A spin-1 Coulomb problem with Rashba coupling, in an in-plane Zeeman field

In effective atomic units, H = ½p² + 2(S_xp_y − S_yp_x) − ½S_x − 1/r, with spin-1 matrices S. Enclose E, the lowest level with even parity under x → −x combined with 2S_x² − 1, in the 2D continuum.

Bounds are rounded outwards (lower ones down, upper ones up), and each ε up to which W ≥ 0 is proved is rounded down. Gaps and percentages come from the printed numbers.

Without the attraction, H₀ has the lowest band ½p² − √((2p_y − 0.5)² + (2p_x)²). At its minimum the spin lies along the field, and the energy is E₀ = −2²/2 − 0.5 = −2.5. Below, a label (m, spin) stands for its normalized projection on the mirror sector, so that m = 0 with +1 has the spinor (|+1⟩ + |−1⟩)/√2.

Absorbing the coupling into a matrix gauge field costs at most (4 + 4)/2, so the diamagnetic inequality gives E ≥ −2 − 4 − 0.5 = −6.5. Giving 0.245p² to the attraction puts its lowest level in this sector, n = 1/2, at −2/0.49. Then the band of H₀ − 0.245p² starts at −2²/1.02 − 0.5 = −451/102. Together, E ≥ −8.504. From above, the trial function e^(−λr) with n, m, spin = 1/2, 0, 0 has ⟨H⟩ = 0.5λ² − 2λ, and λ = 2 gives E ≤ −2.

To prove E ≥ ε, show that H − ε has no negative eigenvalue. For a share t of the kinetic energy, write H − ε = [t(p² + λ²)/2 − 1/r] + W. The bracket is diagonal in the Sturmians, which are Coulomb functions with the common exponent λ and ⟨1/r⟩ = 1. Its entries are tλn − 1, with n = radial nodes + |m| + ½, so only the first few are negative. If W ≥ 0, then W ≥ WP(PWP)⁻¹PW for any projector P (Aronszajn), and with P on a few Sturmians that leaves a finite matrix.

Now P takes all Sturmians with n ≤ N. The upper bound is Rayleigh–Ritz's in the same shells, with its own λ, and both are checked in interval arithmetic.
N | functions | λ | t | lower | upper | gap/binding | seconds, given λ
1/2 | 2 | 3.5 | 0.37 | −5.97 | −2.5 | 1.3 | 0.009
3/2 | 7 | 3 | 0.37 | −5.41 | −4.94 | 0.17 | 0.009
5/2 | 15 | 3 | 0.36 | −5.261 | −5.183 | 0.029 | 0.009
9/2 | 40 | 3 | 0.358 | −5.23269 | −5.2308 | 6.9e-4 | 0.02
13/2 | 77 | 3 | 0.358 | −5.232018 | −5.231977 | 1.5e-5 | 0.03
19/2 | 155 | 3 | 0.35 | −5.23200306 | −5.23200293 | 4.8e-8 | 0.03
The binding energy obeys 2.73200293 ≤ E₀ − E ≤ 2.73200306, and relative gaps use its lower end. The earlier lower bounds fall short of the best upper one by 46% (diamagnetic inequality) and 120% (shared kinetic energy).

Keeping only the lowest angular momenta, at N = 13/2 and the same λ, with t searched afresh:
max abs(m) | its weight in ψ at N = 19/2 (uncertified) | lower | upper
0 | 0.6582 | −5.93 | −2.4
1 | 0.3299 | −5.276 | −5.171
2 | 0.0118 | −5.23220 | −5.23158
3 | 6.8e-5 | −5.232018 | −5.231976
4 | 3.2e-7 | −5.232018 | −5.231977

At N = 13/2 and λ = 3, a small t leaves more Sturmians with tλn < 1, and a large t makes W ≥ 0 fail sooner:
t | 1/(tλ) | W ≥ 0 is proved up to ε = | lower
0.04 | 8.33 | −2.764 | none found
0.09 | 3.70 | −3.103 | −5.23234
0.2 | 1.67 | −3.900 | −5.232076
0.358 | 0.931 | −5.227 | −5.232018
0.67 | 0.498 | −9.576 | −9.58

The best Ritz function's moments (uncertified), with the first trial's in brackets, are ⟨1/r⟩ ≈ 4.65 (4.00), ⟨r⟩ ≈ 0.409 (0.500), ⟨S_xp_y − S_yp_x⟩ ≈ −2.58 (0) and ⟨S_x⟩ ≈ 0.653 (0).

Other levels, bounded the same way:
sector | level | lower | upper | level − E ≥ | ≤
odd mirror parity | 1 | −4.2989 | −4.2988 | 0.9331 | 0.9333

The sector's lowest level of H + gS_x is concave in g, and its slope is the mean ⟨S_x⟩. So the chords between lower bounds at ±g and E ≤ −5.23200293 enclose that mean.
g | lower at g | lower at −g | mean ≥ | ≤
0.1 | −5.17019873 | −5.30020433 | 0.618 | 0.683
0.01 | −5.22550324 | −5.23856634 | 0.6499 | 0.6564
0.002 | −5.23069796 | −5.23331070 | 0.6524 | 0.6539